The spin of five strongly repelling electrons on a six-site cluster with 10 bonds

The six sites have one orbital each, and the 10 bonds are 1–2–3–4–5–6, 1–3, 1–5, 2–5, 3–5 and 3–6. The Hamiltonian is H = −t Σ hᵢⱼ + U Σ nᵢ↑nᵢ↓, where hᵢⱼ = Σσ (c†ᵢσ cⱼσ + h.c.) hops along a bond. Here t = −1, so energies are in units of |t|.

This finite Hubbard model holds five electrons, and E(S) is its lowest energy with total spin S. Which spin does the ground state have at large U, and from which U on can that be proved?

Each U that suffices for the proof is rounded up, as are bounds marked ≤, and any U up to which a trial state wins is rounded down. Ratios and percentages come from the printed numbers.

The one-electron levels are −2.14134, −1 (twice), 0, 0.51514 and 3.62620. The fully polarized state fills the lowest five, for an energy of −3.6262 at any U. There is one hole, and the product of the matrix elements −t is positive around every loop, so Nagaoka's theorem puts that state among the lowest at U = ∞. Let T be the hopping, P project on states with no doubly occupied site, and Q = 1 − P. At U = ∞ only PTP is left.

S | multiplets in P | in Q | lowest of T | lowest of PTP
1/2 | 30 | 180 | −7.2827 | −3.2778
3/2 | 24 | 60 | −6.2827 | −3.4774
5/2 | 6 | 0 | −3.6262 | −3.6262

The sextet wins at U = ∞, and since that state feels no repulsion, its energy E* ≈ −3.6262 is an upper bound at every U. For another spin, let γ be the height of PTP above E*, and κ the depth of T below E*, so that Q(H − E*)Q ≥ U − κ. With B = QTP, the Schur complement shows that this spin lies above E* once U > κ + ‖B(PTP − E*)⁻¹B†‖, and more crudely once U > κ + ‖B‖²/γ. For S = 3/2 the crude value is about 2.6565 + 17.00/0.1488. Keeping all of QHQ gives the exact U at which the spin passes E*. Each value is rounded up and verified (0.04 s in all), and covers every larger U.

S | κ | γ | ‖B‖² | U that suffices: crude | with the resolvent | with all of QHQ
1/2 | 3.6565 | 0.3484 | 19.92 | 60.9 | 26.5 | 21
3/2 | 2.6565 | 0.1488 | 17.00 | 117 | 29.1 | 24.7

So the ground state is a sextet for every U ≥ 24.7. The crude test asks for 4.7 times that, and the resolvent for 1.18 times. Trial states show where full polarization fails. Moving the top electron to the lowest orbital with its spin reversed gains 2.6565, and costs U times the double occupancy Σ⟨nᵢ↑⟩⟨nᵢ↓⟩ = 2×0.5890×0.0890 + 2×0.7195×0.2195 + 2×0.6915×0.1915 ≈ 0.686. A Gutzwiller factor g on the doubly occupied amplitudes trades one for the other.

g | ⟨T⟩ − E* ≤ | double occupancy ≤ | beats E* for U <
1 | −2.6564 | 0.68556 | 3.87
0.7 | −2.4905 | 0.51652 | 4.82
0.5 | −2.0394 | 0.35278 | 5.78
0.3 | −1.0943 | 0.16404 | 6.67
0.2 | −0.4115 | 0.08022 | 5.12
0.1 | 0.3666 | 0.02134 | never

The best state with one reversed spin beats E* up to U = 24.6. The threshold for full polarization therefore lies between 24.6 and 24.7. The table's best Gutzwiller state gets to 27% of the latter. Uncertified values of E(S) − E*, for the spins that depend on U, are:

U | S = 1/2 | S = 3/2
1 | −2.665 | −2.025
2 | −1.874 | −1.516
5 | −0.854 | −0.674
10 | −0.343 | −0.253
20 | −0.017 | −0.038
50 | 0.199 | 0.075
100 | 0.273 | 0.112

Other electron numbers N < 6 go the same way.

N | E* | other S | κ | γ | ‖B‖² | U with the resolvent | with all of QHQ
2 | −3.6152 (S = 0) | 1 | −0.4739 | 0.4739 | 0.00 | 0 | 0
3 | −4.2745 (S = 1/2) | 3/2 | −0.1332 | 0.1332 | 0.00 | 0 | 0
4 | −4.1413 (S = 2) | 0 | 2.1414 | 0.3387 | 19.19 | 18.8 | 14.2
4 | the same | 1 | 2.1414 | 0.1700 | 17.16 | 37.9 | 33.9